Temple and Lehmann bounds for a Cornell potential with a softened coupling for strangeonium in the p wave

In the continuum in three dimensions, H = −2∇² + V(r), in GeV and GeV⁻¹, for two quarks of mass 0.5, with V(r) = −0.6(1 − e^(−4r))/r + 0.16r. Bound the lowest level E with ℓ = 1, using N-term polynomials in r times r² e^(−0.5r) or in r² times r² e^(−0.05r²) as reduced radial functions. Errors are relative to the kinetic energy.

Bounds are rounded outwards (lower ones down, upper ones up), and Temple's parameter ρ is rounded down. Errors and the gap come from the printed numbers.

Temple's bound, E ≥ ⟨H⟩ − σ²/(ρ − ⟨H⟩) with σ² = ⟨H²⟩ − ⟨H⟩², follows from (H − E)(H − ρ) ≥ 0. It needs a ρ above ⟨H⟩ and no higher than the rest of this sector's spectrum. Interval arithmetic shows V + 4/r² ≥ 2.7168 + 0.0240165432/sinh²(0.093r) − 2.4865875 sech²(0.093r). That Pöschl–Teller potential, a constant plus 2[α²s(s − 1)/sinh²(αr) − α²b(b + 1) sech²(αr)] with α = 0.093, s = 1.78 and b = 11.5, adds 2[−α²(b − s − 2n)²] to that constant for n nodes. It therefore has its second level at 2.7168 + 2[−(0.093·7.72)²] ≈ 1.6859, so take ρ = 1.68. For reference, node counting gives 1.1116322 < E < 1.1116323, with a kinetic energy near 0.464. The tables give the N-term Ritz upper bound, that state's variance and Temple bound, and Lehmann's lower bound. Brackets give errors from the middle of the node count's interval.

For u = r² e^(−0.5r), Hu/u = 3.4/r − 0.5 + 0.16r + 0.6e^(−4r)/r. ⟨1/r⟩ = 1/4 = 0.25, ⟨r⟩ = 5 and ⟨e^(−4r)/r⟩ = 1/2500 = 0.0004, so ⟨H⟩ ≈ 1.15024. The square is 11.56/r² − 3.4/r + 1.338 − 0.16r + 0.0256r² + 4.08e^(−4r)/r² − 0.6e^(−4r)/r + 0.192e^(−4r) + 0.36e^(−8r)/r², so ⟨H²⟩ ≈ 0.9633333 − 0.8500000 + 1.3380000 − 0.8000000 + 0.7680000 + 0.0027200 − 0.0002400 + 0.0000614 + 0.0000412 ≈ 1.421916 and σ² ≈ 0.09886. Temple subtracts 0.09886/0.5298 ≈ 0.1866.
With u normalized and ru added, the matrices of 1, H and H² are S ≈ [[1, 5], [5, 30]], H ≈ [[1.15024, 5.70019], [5.70019, 37.6002]] and G ≈ [[1.42192, 6.50813], [6.50813, 49.8395]]. From the unrounded entries, Ritz's equation is λ² − 3.02109λ + 2.15141 ≈ 0. Lehmann's bound, the best Temple bound in the span, is the root below ρ of det(G − ρH − λ(H − ρS)), here λ² − 5.84848λ + 5.13562 ≈ 0.
N | Ritz | its σ² | its Temple bound | Lehmann
1 | 1.1503 (8.3%) | 0.0989 | 0.963 (32%) | 0.963 (32%)
2 | 1.150 (8.3%) | 0.0862 | 0.987 (27%) | 1.076 (7.7%)
3 | 1.1174 (1.2%) | 0.00888 | 1.101 (2.3%) | 1.1074 (0.91%)
4 | 1.1128 (0.25%) | 0.00768 | 1.099 (2.7%) | 1.1076 (0.87%)
6 | 1.11181 (0.038%) | 0.000561 | 1.11082 (0.18%) | 1.11130 (0.072%)
8 | 1.111654 (0.0047%) | 0.000273 | 1.11117 (0.10%) | 1.11148 (0.033%)
At N = 8 (0.1 s), the Ritz state's innermost 1% of probability carries 79% of σ², and its outermost 1% carries 7%. The node count's ρ = 1.705 would take Lehmann's bound to 1.111600 (0.0070%).

For u = r² e^(−0.05r²), Hu/u = −0.6/r + 1 + 0.16r − 0.02r² + 0.6e^(−4r)/r. ⟨1/r⟩ = 2√10/(15√π) ≈ 0.23788322, ⟨r⟩ = 8√10/(3√π) ≈ 4.7576643, ⟨r²⟩ = 25 and ⟨e^(−4r)/r⟩ ≈ 0.000099163891, so ⟨H⟩ ≈ 1.1185559. The square is 0.36/r² − 1.2/r + 0.808 + 0.344r − 0.0144r² − 0.0064r³ + 0.0004r⁴ − 0.72e^(−4r)/r² + 1.2e^(−4r)/r + 0.192e^(−4r) − 0.024r e^(−4r) + 0.36e^(−8r)/r², so ⟨H²⟩ ≈ 0.024000 − 0.285460 + 0.808000 + 1.636637 − 0.360000 − 0.913472 + 0.350000 − 0.000100 + 0.000119 + 0.000018 − 0.000003 + 0.000007 ≈ 1.259746 and σ² ≈ 0.008579. Temple subtracts 0.008579/0.5614 ≈ 0.01528.
Adding r²u gives S ≈ [[1, 25], [25, 875]], H ≈ [[1.11856, 27.4823], [27.4823, 1115.33]] and G ≈ [[1.25975, 30.1758], [30.1758, 1506.24]]. From the unrounded entries, Ritz's equation is λ² − 2.879829λ + 1.969155 ≈ 0. Lehmann's is λ² − 3.296635λ + 2.419924 ≈ 0.
N | Ritz | its σ² | its Temple bound | Lehmann
1 | 1.11856 (1.5%) | 0.00858 | 1.1032 (1.8%) | 1.1032 (1.8%)
2 | 1.11712 (1.2%) | 0.00813 | 1.1026 (1.9%) | 1.1033 (1.8%)
3 | 1.11213 (0.11%) | 0.00180 | 1.1089 (0.59%) | 1.1093 (0.50%)
4 | 1.11205 (0.090%) | 0.00157 | 1.1092 (0.52%) | 1.1094 (0.48%)
6 | 1.11174 (0.023%) | 0.000672 | 1.1105 (0.24%) | 1.11064 (0.21%)
8 | 1.111677 (0.0096%) | 0.000384 | 1.11100 (0.14%) | 1.11103 (0.13%)
At N = 8 (2.0 s), the Ritz state's innermost 1% of probability carries 66% of σ², and its outermost 1% carries 5%.

With ρ = 1.68, the tables give at best 1.11148 ≤ E ≤ 1.111654, a gap of 0.038%.